Sums of squares for a spin-½ chain with XYY, YY and Z terms

Each site n ∈ ℤ has a spin ½, with Pauli matrices Xₙ, Yₙ, Zₙ, and

H = Σₙ [−XₙYₙ₊₁Yₙ₊₂ + 0.5 YₙYₙ₊₁ − 0.75 Zₙ].

Bound the ground-state energy per site, e, by writing H as a constant plus squares.

Bounds are rounded outwards (lower ones down, upper ones up), but values after ≈ are rounded to the nearest. Gaps come from the printed numbers.

Term by term, e ≥ −2.25. Anticommuting terms do better, with a term shared among its translates where that helps: (−0.5X₁Y₂Y₃ + 0.5Y₁Y₂ − 0.5X₂Y₃Y₄ − 0.75Z₂)² = 1.3125, so e ≥ −√1.3125 ≥ −1.146.

A square A†A has a nonnegative mean, and a Pauli string's lies in [−1, 1]. Write ≃ for equality once summed over translates.
A = 10 + 2iY₁ − 2iY₃ − 7Z₃ + 4Y₂Y₃ − 3X₁Y₂Y₃ − 4X₂Y₃Y₄ − 3X₃Y₄Y₅ has A†A = 207 − 24X₁ + 28X₃ − 140Z₃ + 80Y₂Y₃ − 8Y₁Y₃ − 60X₁Y₂Y₃ + 12Z₁Y₂Y₃ − 80X₂Y₃Y₄ − 60X₃Y₄Y₅ − 12Z₃Y₄Y₅ ≃ 207 + 4X₁ − 140Z₁ + 80Y₁Y₂ − 8Y₁Y₃ − 200X₁Y₂Y₃.
B = 3 − 2Z₂ + Y₁Y₂ + Y₂Y₃ − X₁Y₂Y₃ − X₂Y₃Y₄ has B†B = 17 − 2X₁ − 12Z₂ + 6Y₁Y₂ + 6Y₂Y₃ + 2Y₁Y₃ − 6X₁Y₂Y₃ − 6X₂Y₃Y₄ ≃ 17 − 2X₁ − 12Z₁ + 12Y₁Y₂ + 2Y₁Y₃ − 12X₁Y₂Y₃.
The summand of H is then ≃ (1/240) A†A + (1/72) B†B − 791/720 + (1/90) X₁ + (1/180) Y₁Y₃, so e ≥ −791/720 − 1/90 − 1/180 = −803/720 ≈ −1.1153.

Matrix-product states of bond dimension χ give e ≤ −0.983 (χ = 2), −1.0317 (χ = 4) and −1.0324 (χ = 8 to 32). From its unrounded means, the best has ⟨A†A⟩ = 12.3 and ⟨B†B⟩ = 1.21. With their weights these contribute 0.0513 + 0.0168 = 0.0681 to its excess of about 0.0829 over −803/720, and the leftover strings the rest. The best product state found has −0.9127, which puts the correlation energy at about 0.1197. Gaps to −1.0324 below are fractions of that.

A semidefinite program finds the best squares built from all strings, of limited length, in a window of sites, with leftover terms of H bounded by their size:

most factors | most sites spanned | window | strings | e ≥ | gap | time
1 | 1 | 4 | 13 | −1.852 | 685% | 0.01 s
1 | 1 | 12 | 37 | −1.842 | 676% | 0.02 s
2 | 2 | 4 | 40 | −1.094 | 51% | 0.03 s
2 | 2 | 10 | 112 | −1.081 | 41% | 0.3 s
2 | 3 | 6 | 100 | −1.051 | 16% | 0.2 s
3 | 3 | 4 | 112 | −1.064 | 26% | 0.1 s
3 | 3 | 6 | 208 | −1.0389 | 5.4% | 2 s
2 | 3 | 10 | 184 | −1.048 | 13% | 2 s

So −1.0389 ≤ e ≤ −1.0324. The lower bound comes from the row (3, 3, 6), by a separate certificate that is not printed. The row (2, 3, 6) falls from −1.051 to −1.068 when the squares may not use Yₙ anywhere, −1.067 without XₙYₙ₊₁, −1.062 without XₙYₙ₊₂, −1.059 without Xₙ, −1.059 without YₙYₙ₊₁, −1.056 without Zₙ, −1.054 without XₙZₙ₊₁ and −1.053 without ZₙYₙ₊₁. Other strings, which it uses no more than these, were not tested.

uncertified mean | best row's optimum | trial state
XₙYₙ₊₁Yₙ₊₂ | 0.348 | 0.332
YₙYₙ₊₁ | −0.378 | −0.378
Zₙ | 0.670 | 0.681
Xₙ | −0.262 | −0.269
YₙYₙ₊₂ | 0.212 | 0.188